Building Bazley's bound for ¹A₁, ³A₁ and ³E in LiH₅⁶⁺ (regular octahedron, R = 1.5 bohr)

Two electrons move in the continuum around fixed nuclei: Li and H(1) are the poles of a regular octahedron with every edge R, and H(2), H(3), H(4) and H(5) go round its equator, where R = 1.5. In atomic units Ĥ = h₁ + h₂ + 1/r₁₂, with h = −∇²/2 − 3/r_Li − 1/r_H(1) − 1/r_H(2) − 1/r_H(3) − 1/r_H(4) − 1/r_H(5). Energies omit the nuclear repulsion, 8·1/1.5 + 4·3/1.5 + 2·1/2.1213 + 3/2.1213 ≈ 15.690. The point group is C4v, with Li at (0, 0, 0.80), H(1) at (0, 0, −1.33) and H(2) at (1.06, 0, −0.27) and the others placed by symmetry. In each of the sectors ¹A₁ (totally symmetric), ³A₁ and ³E (transforming like x), the levels are E₀ ≤ E₁ ≤ …, with each multiplet counted once. Which configurations carry the lower bound on E₀?

Bounds are rounded outwards (lower ones down, upper ones up). Gaps and percentages come from the printed numbers.

The states of h below −1.55 are counted by the eigenvalues above 1 of its Birman–Schwinger kernel. Expanding that in 1710 Sturmians, with a bound on the rest, shows that eigenvalue number 28 is at most 0.971, so there are only 27: 9×a₁ + 6×e + 3×b₁ + 3×b₂. Gaussian orbitals |i⟩ approximate those, and 4×a₁ + e + b₁ + b₂ more, marked °, allow for correlation. Bounds on their residuals prove h ≥ Σ eᵢ|i⟩⟨i| − 1.55(1 − P), where P projects on all 35. These are the main ones used below, with their radius about the centre of charge, their mean inverse distance from each kind of centre (which shows where they sit) and their e:

orbital | √⟨r²⟩ | ⟨1/r_Li⟩ | ⟨1/r_H(1)⟩ | ⟨1/r_H(2)⟩ | e
1a₁ | 0.922 | 2.91 | 0.50 | 0.70 | −7.710
2a₁ | 1.14 | 0.97 | 0.93 | 0.88 | −5.265
1e | 1.31 | 0.81 | 0.60 | 0.84 | −4.464
3a₁ | 1.59 | 0.73 | 1.25 | 0.67 | −3.583
4a₁ | 1.8 | 0.86 | 0.46 | 0.55 | −3.369
1b₁ | 1.6 | 0.61 | 0.55 | 0.82 | −3.216
2e | 1.7 | 0.77 | 0.58 | 0.62 | −3.091
5a₁ | 2.2 | 0.65 | 0.52 | 0.51 | −2.657
3e | 2.5 | 0.49 | 0.41 | 0.48 | −2.372
4e | 2.4 | 0.50 | 0.54 | 0.49 | −2.034
7a₁ | 3.1 | 0.45 | 0.50 | 0.39 | −1.951
6e | 3.2 | 0.43 | 0.37 | 0.38 | −1.771
9a₁ | 3.8 | 0.40 | 0.33 | 0.33 | −1.596
13a₁° | 2.2 | 2.17 | 0.46 | 0.60 | −0.380

Without repulsion a configuration has its bare energy, the sum of its e. A state with an electron outside P is only known to lie above −7.710 − 1.55 = −9.260, a ceiling on every bound from these orbitals. Bazley's projection restores part of the repulsion: by Cauchy–Schwarz, 1/r₁₂ is at least the operator that is (Q r₁₂ Q)⁻¹ on a set Q of configurations and 0 elsewhere, so that replacement lowers every level. A bound is set either by an eigenvalue of the matrix inside Q or by something left outside. Q starts from the lowest configuration. Each later step adds the lowest one outside if that holds the bound down, and otherwise the one that gains most at that step. The first few give a certificate: with their bare energies D on a diagonal and a rounded matrix M ≥ Q r₁₂ Q, completing squares in D + M⁻¹ − x leaves as many negative ones as there are eigenvalues below x. That is done with the exact M⁻¹ and shown rounded, without terms under 0.0005, and rounding M and x can leave it a little below the table's row for the same configurations. The conclusions use each table's last row, and not these short certificates.

¹A₁ has 13·14/2 (a₁⊗a₁) + 7·8/2 (e⊗e) + 4·5/2 (b₁⊗b₁) + 4·5/2 (b₂⊗b₂) = 139 configurations. From above, 64 correlated Gaussians give −13.7736, which leaves 1.6464 to recover from bare (1a₁)².

added to Q | its bare energy | bound set by | E₀ ≥ | recovered
(1a₁)² | −7.710 − 7.710 = −15.420 | Q's matrix | −14.102 | 80.1%
1a₁ 2a₁ | −7.710 − 5.265 = −12.975 | Q's matrix | −14.067 | 82.2%
1a₁ 4a₁ | −7.710 − 3.369 = −11.079 | Q's matrix | −14.052 | 83.1%
1a₁ 13a₁° | −7.710 − 0.380 = −8.090 | Q's matrix | −14.038 | 83.9%
1a₁ 5a₁ | −7.710 − 2.657 = −10.367 | Q's matrix | −14.023 | 84.9%
1a₁ 9a₁ | −7.710 − 1.596 = −9.306 | Q's matrix | −14.011 | 85.6%
1a₁ 3a₁ | −7.710 − 3.583 = −11.293 | Q's matrix | −14.000 | 86.2%
all 139 |  | Q's matrix | −13.904 | 92.1%

For the first three, with x = −14.053:

rows of M | rows of M⁻¹, to four decimals | diagonal of D + M⁻¹ − x
0.759  −0.212  0.151 | 1.3905  0.1881  −0.1025 | 0.0235
−0.212  1.435  −0.242 | 0.1881  0.7405  0.0940 | 1.8185
0.151  −0.242  1.604 | −0.1025  0.0940  0.6473 | 3.6213

The quadratic form is about 3.621(v₃ − 0.028v₁ + 0.026v₂)² + 1.816(v₂ + 0.105v₁)² + 0.0005v₁². Outside Q nothing is below 1a₁ 3a₁ at −11.293, so E₀ ≥ −14.053, against the table's −14.052.

³A₁ has 13·12/2 (a₁⊗a₁) + 7·6/2 (e⊗e) + 4·3/2 (b₁⊗b₁) + 4·3/2 (b₂⊗b₂) = 111 configurations. From above, 64 correlated Gaussians give −12.2701, which leaves 0.7049 to recover from bare 1a₁ 2a₁.

added to Q | its bare energy | bound set by | E₀ ≥ | recovered
1a₁ 2a₁ | −7.710 − 5.265 = −12.975 | Q's matrix | −12.341 | 89.9%
1a₁ 3a₁ | −7.710 − 3.583 = −11.293 | Q's matrix | −12.331 | 91.4%
2a₁ 4a₁ | −5.265 − 3.369 = −8.634 | Q's matrix | −12.324 | 92.4%
1a₁ 4a₁ | −7.710 − 3.369 = −11.079 | Q's matrix | −12.318 | 93.2%
1a₁ 5a₁ | −7.710 − 2.657 = −10.367 | Q's matrix | −12.313 | 93.9%
1e 2e | −4.464 − 3.091 = −7.555 | Q's matrix | −12.311 | 94.2%
1a₁ 7a₁ | −7.710 − 1.951 = −9.661 | Q's matrix | −12.309 | 94.5%
all 111 |  | Q's matrix | −12.285 | 97.9%

For the first three, with x = −12.325:

rows of M | rows of M⁻¹, to four decimals | diagonal of D + M⁻¹ − x
1.577  −0.273  −0.200 | 0.6570  0.0894  0.0582 | 0.0070
−0.273  1.967  0.060 | 0.0894  0.5210  −0.0062 | 1.5530
−0.200  0.060  2.164 | 0.0582  −0.0062  0.4677 | 4.1587

The quadratic form is about 4.159(v₃ + 0.014v₁ − 0.001v₂)² + 1.553(v₂ + 0.058v₁)² + 0.0010v₁². Outside Q nothing is below 1a₁ 4a₁ at −11.079, so E₀ ≥ −12.325, against the table's −12.324.

³E has 13·7 (a₁⊗e) + 7·4 (e⊗b₁) + 7·4 (e⊗b₂) = 147 configurations. From above, 128 correlated Gaussians give −11.4534, which leaves 0.7206 to recover from bare 1a₁ 1e.

added to Q | its bare energy | bound set by | E₀ ≥ | recovered
1a₁ 1e | −7.710 − 4.464 = −12.174 | Q's matrix | −11.527 | 89.8%
1a₁ 3e | −7.710 − 2.372 = −10.082 | Q's matrix | −11.517 | 91.2%
1a₁ 2e | −7.710 − 3.091 = −10.801 | Q's matrix | −11.509 | 92.3%
1e 4a₁ | −4.464 − 3.369 = −7.833 | Q's matrix | −11.503 | 93.1%
2a₁ 2e | −5.265 − 3.091 = −8.356 | Q's matrix | −11.500 | 93.5%
1e 1b₁ | −4.464 − 3.216 = −7.680 | Q's matrix | −11.499 | 93.7%
1a₁ 6e | −7.710 − 1.771 = −9.481 | Q's matrix | −11.498 | 93.8%
all 147 |  | Q's matrix | −11.479 | 96.4%

For the first three, with x = −11.51:

rows of M | rows of M⁻¹, to four decimals | diagonal of D + M⁻¹ − x
1.546  −0.286  −0.244 | 0.6738  0.0717  0.0871 | 0.0098
−0.286  2.519  0.140 | 0.0717  0.4064  −0.0222 | 1.8344
−0.244  0.140  1.773 | 0.0871  −0.0222  0.5778 | 1.2868

The quadratic form is about 1.834(v₂ + 0.039v₁ − 0.012v₃)² + 1.286(v₃ + 0.068v₁)² + 0.0010v₁². Outside Q nothing is below 1a₁ 4e at −9.744, so E₀ ≥ −11.51, against the table's −11.509.

Taking out of the full Q every configuration with an orbital of one symmetry lowers the bounds by:

orbitals | ¹A₁ | ³A₁ | ³E
a₁ | 1.516 (to bare (1a₁)²) | 0.690 (to bare 1a₁ 2a₁) | 0.695 (to bare 1a₁ 1e)
e | 0.029 | 0.006 | 0.695 (to bare 1a₁ 1e)
b₁ | under 0.001 | under 0.001 | 0.003
b₂ | under 0.001 | under 0.001 | 0.002

The full bounds took 57 s. In the vector that attains each (uncertified), the slack comes from the projected repulsion and from replacing h by e. Those two parts reach from the unrounded bound up to that vector's own true energy, and so need not add up to the gap to the Gaussians' upper bound. That gap is also given relative to the ionization energy (the ion's ground energy, from a separate trial function, less this level's upper bound: −7.705 + 13.773 = 6.068 for ¹A₁, −7.705 + 12.270 = 4.565 for ³A₁, −7.705 + 11.453 = 3.748 for ³E).

sector | leading weights | true − projected repulsion | ⟨h₁ + h₂⟩ − bare | gap
¹A₁ | (1a₁)² 0.968, 1a₁ 2a₁ 0.023, 1a₁ 4a₁ 0.0025 | 1.5532 − 1.4147 = 0.1385 | 0.0122 | 0.1304 (2.1%)
³A₁ | 1a₁ 2a₁ 0.991, 1a₁ 3a₁ 0.0048, 1a₁ 4a₁ 0.0019 | 0.6783 − 0.6704 = 0.0079 | 0.0073 | 0.0149 (0.33%)
³E | 1a₁ 1e 0.989, 1a₁ 2e 0.0072, 1a₁ 3e 0.0020 | 0.6987 − 0.6763 = 0.0224 | 0.0061 | 0.0256 (0.68%)